The one-dimensional exponential model of [H–He–H]⁺

Three electrons on a continuous line repel by w(r) = exp(−r/2), in atomic units. Fixed nuclei of charges 1, 2 and 1 at x = −1.5, 0 and 1.5 attract each with v(x) = −exp(−|x + 1.5|/2) − 2 exp(−|x|/2) − exp(−|x − 1.5|/2). E is the lowest doublet. Nuclear repulsion is not included.

Bounds, including those on v, orbital energies and Onsager's cost, are rounded outwards (lower ones down, upper ones up). Gaps and the percentage recovered come from the printed numbers.

Cutting the line at ±9 with Neumann conditions can only lower E, and v ≥ −0.051 outside. With one, two or three electrons out there, their repulsion dropped and the rest bounded as below, the energy is at least −3.977 − 0.051 = −4.028, −2.306 − 2 × 0.051 = −2.408 or −3 × 0.051 = −0.153. So a lower bound for |x| < 9 holds on the whole line, up to −4.028.

At the nuclei, v(0) = −exp(−0.75) − 2 − exp(−0.75) = −2.945 and v(1.5) = −exp(−1.5) − 2 exp(−0.75) − 1 = −2.168. Inside the cuts, orbitals 1 to 6 have energies of at least −2.306, −1.593, −1.056, −0.591, −0.324, −0.138. Dropping w gives E ≥ −2 × 2.306 − 1.593 = −6.205.

Onsager: w is positive definite, so the three electrons with countercharges 0.8, 1 and 0.8 at −1.5, 0 and 1.5 have energy ≥ 0, self-terms included. In place of their repulsion, v becomes −0.2 exp(−|x + 1.5|/2) − exp(−|x|/2) − 0.2 exp(−|x − 1.5|/2), at a cost of ½(3 + 0.8² + 1² + 0.8²)w(0) + 1.6w(1.5) + 0.64w(3) ≤ 3.539. The new levels inside the cuts give E ≥ −2 × 0.780 − 0.349 − 3.539 = −5.448, recovering 51% of w's effect (about 1.48).

A preliminary trial state gives E ≤ −4.72. Bazley's inequality w ≥ P[P(w + c)⁻¹P]⁻¹P − c holds for any projection P and shift c > 0. If P keeps the orbital products with energy under the cutoff −4.72 + 3c, all others stay at or above −4.72, and a finite matrix gives the bound. Projected singly, the pairs in the orbitals (1,1,2), even or odd under exchange, would trade means for harmonic means:
pair | number | ⟨w⟩ | 1/⟨1/(w + 0.2)⟩ − 0.2
(1,1) even | 1 | 0.663 | 0.608
(1,2) odd | 1.5 | 0.515 − 0.109 ≈ 0.406 | 0.365
(1,2) even | 0.5 | 0.515 + 0.109 ≈ 0.624 | 0.560
First order is about −6.205 + 0.663 + 1.5 × 0.406 + 0.5 × 0.624 ≈ −4.621. The cutoff −4.12 keeps 18 doublets and gives −4.744. The best trial state's main configurations in the first eight orbitals have these uncertified weights.
orbitals | energy | in that matrix's lowest state | in the best trial state (hard-wall orbitals)
(1,1,2) | −2 × 2.306 − 1.593 = −6.205 | 0.9062 | 0.8986
(1,2,3) | −2.306 − 1.593 − 1.056 = −4.955 | 0.0453 | 0.0504
(1,1,4) | −2 × 2.306 − 0.591 = −5.203 | 0.0477 | 0.0484
(1,1,6) | −2 × 2.306 − 0.138 = −4.750 | 0.0004 | 0.0007
(2,2,4) | −2 × 1.593 − 0.591 = −3.777 | left out | 0.0005
(2,3,3) | −1.593 − 2 × 1.056 = −3.705 | left out | 0.0003
(1,3,4) | −2.306 − 1.056 − 0.591 = −3.953 | left out | 0.0002
all others | – | 0.0004 | 0.0009

Rayleigh–Ritz with walls at ±9 gives upper bounds, and gaps are relative to w's effect, 1.48.
c | cutoff | Neumann states | lower | upper | gap | time
0.2 | −4.12 | 18 | −4.744 | −4.719 | 1.7% | 90 ms
0.5 | −3.22 | 49 | −4.7301 | −4.7219 | 0.55% | 0.10 s
1 | −1.72 | 175 | −4.7258 | −4.7231 | 0.18% | 0.15 s
2 | 1.28 | 838 | −4.72429 | −4.72360 | 0.047% | 0.83 s
At the fixed cutoff −1.72, c = 0.05 gives −4.7306, c = 0.5 gives −4.7270, c = 1 gives −4.7258 and c = 1.1 gives only the omitted states' −1.72 − 3 × 1.1 = −5.02. Altogether −4.72429 ≤ E ≤ −4.72360.

Moving the three nuclei gives:
spacings | nuclear repulsion | that plus E
0.5, 0.5 | 4w(0.5) + w(1) = 3.7217 | [−1.7682, −1.7671]
1, 1 | 4w(1) + w(2) = 2.7940 | [−2.3419, −2.3402]
1.5, 1.5 | 4w(1.5) + w(3) = 2.112596 | [−2.61170, −2.61100]
2, 2 | 4w(2) + w(4) = 1.6069 | [−2.71761, −2.71665]
3, 3 | 4w(3) + w(6) = 0.9423 | [−2.7230, −2.7215]
The total falls at each step outwards.